Local-energy lower bounds in the S sector of charges −3, −2, +6 with masses 1, 2, 12

Particles 1, 2 and 3 have charges −3, −2, +6 and masses 1, 2, 12, and move in continuous space. With ħ = 1,
H = p₁²/2 + p₂²/4 + p₃²/24 − 18/r₁ − 12/r₂ + 6/r₁₂,
where r₁ and r₂ are measured from particle 3 and p₃ = −p₁ − p₂.
The S sector has L = 0 and even parity. Its continuum starts at E∞ = −149.53846153…, the 1s energy of the pair (1, 3), whose reduced mass is about 0.9231. Bound the bottom E₁ of its spectrum from below without knowing any higher level, with gaps relative to the binding energy B = E∞ − E₁.

Bounds and the final range are rounded outwards (lower ends down, upper ends up). Gaps come from the printed numbers.

Barta's inequality. Take φ = exp(−S), which needn't be normalizable. Writing ψ = φf gives ⟨H⟩ = ∫ |φ|² Σᵢ|∇ᵢf|²/(2mᵢ) + ⟨Hφ/φ⟩, so E₁ is at least the infimum of the local energy Hφ/φ = V + Σᵢ(ΔᵢS − |∇ᵢS|²)/(2mᵢ). The poles of the potential V cancel if S's slope in each distance is exactly that pair's reduced mass times its attraction, here (12/13) × 18, (12/7) × 12 and −(2/3) × 6. That gives S₀ = (216/13)r₁ + (144/7)r₂ − 4r₁₂ and, with θᵢ the angle at particle i,
Hφ/φ = −25932/91 + (864/13) cos θ₁ + (288/7) cos θ₂ − (2592/91) cos θ₃.
This is least on a straight line, since a stationary triangle would need all three cosines' coefficients to share a strict sign. With particle 1, 2 or 3 in the middle it is −4404/13, −26220/91 or −13548/91, so E₁ ≥ −4404/13. Dropping the repulsion and p₃² gives −306, which is better. From above, 140 Hylleraas terms give E₁ ≤ −210.34, which sets the scale B ≈ 60.80.

Cubic corrections. Take S = S₀ + P/(ℓ² + r₁² + r₂²) with ℓ = 0.2, where the cubic P leaves those slopes unchanged wherever two particles meet. Hφ/φ is concave in P, so the best P solves a convex problem. Its terms were dropped one at a time, always the one least missed on a sample of triangles. The table admits them in the reverse order, and gives the best bound so far:
term added | E₁ ≥ | gap/B
r₂(r₁² − r₁₂²) | −4404/13 | 2.1
r₁₂² | −302.4 | 1.5
r₁³ | −276.7 | 1.1
r₂³ | −268.6 | 0.96
r₁₂³ | −262.2 | 0.85
r₁(r₂² − r₁₂²) | −256.7 | 0.76
[r₁r₂(r₁ + r₂ − r₁₂) + r₁₂(r₁² + r₂²)/2] | −247.4 | 0.61
r₂² | −246.2 | 0.59
r₁² | −244.3 | 0.56
r₁₂(r₁² − r₂²) | −243.1 | 0.54
With all the terms, ℓ = 0.04 gives −254.7, ℓ = 0.08 gives −248.4 and ℓ = 0.4 gives −248.9.

Certificates. Clearing denominators turns Hφ/φ − E into a polynomial of degree 11, and its Bernstein coefficients are checked to be nonnegative on boxes of size and shape that cover all triangles, however large. With P's coefficients rounded, which can cost a little,
P = 0.33r₁₂² − 3.2r₂(r₁² − r₁₂²) proves E₁ ≥ −302.4;
P = 0.79r₁₂² − 3.4r₁³ − 2.9r₂³ − 1.6r₂(r₁² − r₁₂²) proves E₁ ≥ −269.4;
P = 0.27r₁² + 0.49r₂² + 0.75r₁₂² − 6.2r₁³ − 10r₂³ − 3.6r₁₂³ − 4.2r₁(r₂² − r₁₂²) − 5.1r₂(r₁² − r₁₂²) + 4.7[r₁r₂(r₁ + r₂ − r₁₂) + r₁₂(r₁² + r₂²)/2] proves E₁ ≥ −244.7. On a few triangles, the local energy of S₀ compares as follows with that for the last P, whose three parts use the unrounded slopes:
r₁, r₂, r₁₂ | Hφ/φ for S₀ | S's three slopes | V | terms linear in S | quadratic term | Hφ/φ
0.07, 0.14, 0.07 | −339 | 16.1, 15.1, −0.826 | −257.14 | 294.72 | −235.35 | −197.77
0.07, 0.14, 0.14 | −239 | 16.1, 15.4, 0.528 | −300 | 297 | −221 | −224
0.07, 0.14, 0.21 | −149 | 16.7, 16.4, 0.242 | −314 | 300 | −212 | −226
0.07, 0.35, 0.28 | −339 | 17.2, 9.68, 1.51 | −270 | 288 | −184 | −166
0.07, 0.35, 0.42 | −149 | 18.0, 10.9, −0.0843 | −277 | 293 | −191 | −175
0.14, 0.07, 0.07 | −288 | 13.1, 19.6, −0.963 | −214.3 | 238.0 | −223.3 | −199.6
0.28, 0.35, 0.07 | −339 | 15.5, 12.8, −2.02 | −12.9 | 44.7 | −216.4 | −184.6
0.35, 0.14, 0.28 | −255 | 9.87, 19.4, 0.942 | −116 | 105 | −179 | −190

What holds the cubic bound down at ℓ = 0.2. The dual optimum (uncertified) is a distribution over the triangles where Hφ/φ is least. Each row merges nearby triangles and shows the heaviest:
weight | r₁, r₂, r₁₂
53% | 0.102, 0.111, 0.179
16% | 0.0428, 0.0428, ≈ 0 (flat)
14% | 0.102, 0.011, 0.091 (flat)
8% | infinitely large, as 1.00 : 1.00 : ≈ 0 (flat)
5% | infinitely large, as ≈ 0 : 1.00 : 1.00 (flat)
4% | ≈ 0, 0.0882, 0.0882 (flat)
< 1% | all others

Higher degrees. Take S = S₀ + P/(ℓ² + r₁² + r₂²)ⁿ, with P of degree 2n + 1 and ℓ from a coarse scan:
n | coefficients | ℓ | E₁ ≥ | gap/B | seconds
1 | 10 | 0.2 | −243.1 | 0.54 | 0.7
2 | 40 | 0.1 | −216.12 | 0.095 | 4
3 | 98 | 0.08 | −211.38 | 0.017 | 30
So −211.38 ≤ E₁ ≤ −210.34. The binding energy lies between 60.80 and 61.85.